Charge transfer with five strictly correlated electrons on 6 sites of a simple cubic lattice

A finite lattice model has five electrons, at most two per site. The sites are A (1,1,0), B (0,0,1), C (1,0,1), D (0,1,1), E (1,1,1), F (0,2,1). The softened Coulomb pair energy 120/√(r² + 2) is rounded to w = 69, 60, 54, 49, 45 at squared distances r² = 1, 2, 3, 4, 5. A pair on one site has w = 85. For 0 ≤ x ≤ 1 the mean occupations are ρ = A 0.9, B 0.6, C x, D 1.05, E 0.75, F 1.7 − x. A plan is a mixture of configurations (lists of occupied sites) with these means, and V(x) is the least mean repulsion of any plan.

The pair energies are
   A  B  C  D  E  F
A 85 54 60 60 69 54
B    85 69 69 60 49
C       85 60 69 45
D          85 69 69
E             85 60
F                85

Lower bounds. For a potential u on the sites, let c be the least of repulsion minus summed u over the 126 configurations. Averaging over a plan gives V(x) ≥ c + Σ u_i ρ_i(x), a line of slope u_C − u_F. Each u below is optimal at the stated x, and a configuration that attains c is in brackets.
1. At x = 0, u = (21, 11, 0, 66, 48, 51) has c = 612 − 200 = 412 (ABDFF) and Σuρ = 217.5 − 51x, so V ≥ 629.5 − 51x.
2. At x = 1, u = (16, 20, 22, 46, 46, 0) has c = 589 − 104 = 485 (ABCDF) and Σuρ = 109.2 + 22x, so V ≥ 594.2 + 22x.
3. Lines 1 and 2 cross at x ≈ 0.48, where u = (3, 0, 2, 40, 33, 19) has c = 613 − 95 = 518 (ABDEF) and Σuρ = 101.75 − 17x, so V ≥ 619.75 − 17x.
4. Lines 1 and 3 cross at x ≈ 0.29, where u = (14, 8, 0, 59, 44, 40) has c = 613 − 165 = 448 (ABDEF) and Σuρ = 180.35 − 40x, so V ≥ 628.35 − 40x.
5. Lines 2 and 3 cross at x ≈ 0.66, where u = (0, 4, 6, 37, 30, 9) has c = 589 − 56 = 533 (ABCDF) and Σuρ = 79.05 − 3x, so V ≥ 612.05 − 3x.
6. Lines 1 and 4 cross at x ≈ 0.10, where u = (17, 11, 0, 62, 44, 43) has c = 613 − 177 = 436 (ABDEF) and Σuρ = 193.1 − 43x, so V ≥ 629.1 − 43x.
7. Lines 3 and 4 cross at x ≈ 0.37, where u = (14, 0, 2, 51, 44, 30) has c = 613 − 139 = 474 (ABDEF) and Σuρ = 150.15 − 28x, so V ≥ 624.15 − 28x.
8. Lines 3 and 5 cross at x = 0.55, where u = (0, 1, 3, 34, 27, 9) has c = 589 − 47 = 542 (ABCDF) and Σuρ = 71.85 − 6x, so V ≥ 613.85 − 6x.
9. Lines 2 and 5 cross at x ≈ 0.71, where u = (9, 13, 15, 46, 39, 0) has c = 589 − 83 = 506 (ABCDF) and Σuρ = 93.45 + 15x, so V ≥ 599.45 + 15x.
10. Lines 3 and 8 cross at x ≈ 0.54, where u = (3, 0, 2, 37, 30, 16) has c = 564 − 37 = 527 (ABCFF) and Σuρ = 91.25 − 14x, so V ≥ 618.25 − 14x.

Upper bounds. At both ends, and wherever the highest line changes, a plan attains it:
x = 0: 0.3 ADDEF + 0.25 ABDFF + 0.25 ABEFF + 0.1 ADEFF + 0.1 BDEFF costs 0.3·664 + 0.25·612 + 0.25·594 + 0.1·649 + 0.1·639 = 629.5.
Lines 1 and 6, x = 0.4/8 = 0.05: 0.35 ADDEF + 0.3 ABEFF + 0.2 ABDFF + 0.1 BDEFF + 0.05 ACDFF costs 0.35·664 + 0.3·594 + 0.2·612 + 0.1·639 + 0.05·601 = 626.95.
Lines 6 and 4, x = 0.75/3 = 0.25: 0.4 ABDEF + 0.25 ACDFF + 0.15 ADDEF + 0.1 ABEFF + 0.1 BDEFF costs 0.4·613 + 0.25·601 + 0.15·664 + 0.1·594 + 0.1·639 = 618.35.
Lines 4 and 7, x = 4.2/12 = 0.35: 0.6 ABDEF + 0.25 ACDFF + 0.1 CDEFF + 0.05 ADDEF costs 0.6·613 + 0.25·601 + 0.1·631 + 0.05·664 = 614.35.
Lines 7 and 3, x = 4.4/11 = 0.4: 0.6 ABDEF + 0.2 ACDFF + 0.1 CDEFF + 0.05 ACDDF + 0.05 ACDEF costs 0.6·613 + 0.2·601 + 0.1·631 + 0.05·622 + 0.05·615 = 612.95.
Lines 3 and 10, x = 1.5/3 = 0.5: 0.5 ABDEF + 0.15 ACDDF + 0.15 ACDEF + 0.1 ACDFF + 0.1 BCEFF costs 0.5·613 + 0.15·622 + 0.15·615 + 0.1·601 + 0.1·591 = 611.25.
Lines 10 and 8, x = 4.4/8 = 0.55: 0.45 ABDEF + 0.2 ACDDF + 0.2 ACDEF + 0.1 BCEFF + 0.05 ABCFF costs 0.45·613 + 0.2·622 + 0.2·615 + 0.1·591 + 0.05·564 = 610.55.
Lines 8 and 5, x = 1.8/3 = 0.6: 0.4 ABDEF + 0.25 ACDEF + 0.15 ACDDF + 0.1 ABCDF + 0.1 BCEFF costs 0.4·613 + 0.25·615 + 0.15·622 + 0.1·589 + 0.1·591 = 610.25.
Lines 5 and 9, x = 12.6/18 = 0.7: 0.35 ACDEF + 0.3 ABDEF + 0.2 ABCDF + 0.1 BCDEF + 0.05 ACDDF costs 0.35·615 + 0.3·613 + 0.2·589 + 0.1·619 + 0.05·622 = 609.95.
Lines 9 and 2, x = 5.25/7 = 0.75: 0.35 ACDEF + 0.25 ABCDF + 0.25 ABDEF + 0.1 BCDEF + 0.05 ACDDE costs 0.35·615 + 0.25·589 + 0.25·613 + 0.1·619 + 0.05·661 = 610.7.
x = 1: 0.3 ACDDE + 0.25 ABCDF + 0.25 ABCEF + 0.1 ACDEF + 0.1 BCDEF costs 0.3·661 + 0.25·589 + 0.25·589 + 0.1·615 + 0.1·619 = 616.2.
Mixing neighbouring plans attains it in between, so V is exact throughout. Its greatest sag below its end-to-end chord is 11.64, and relative to that the largest gap was 57% with 2 lines, 17% with 3, 13% with 4, 3.7% with 5, 2.5% with 6, 2.2% with 7 or 8 and 0.94% with 9.

At a kink two potentials are optimal, so their difference stops a combination of counts n from fluctuating:
x | slope | in every optimal plan
0.05 | −51 → −43 | n(BC) − n(F) = −1
0.25 | −43 → −40 | n(CE) = 1
0.35 | −40 → −28 | 5n(C) + 4n(AE) − n(F) = 7, and also n(ACE) = 2
0.4 | −28 → −17 | n(BC) = 1
0.5 | −17 → −14 | n(ABC) = 2
0.55 | −14 → −6 | n(BC) − n(F) = 0
0.6 | −6 → −3 | n(AF) = 2
0.7 | −3 → 15 | n(F) = 1
0.75 | 15 → 22 | n(DF) = 2
For any bias b between −3 and 15, V(x) − bx is least at x = 0.7.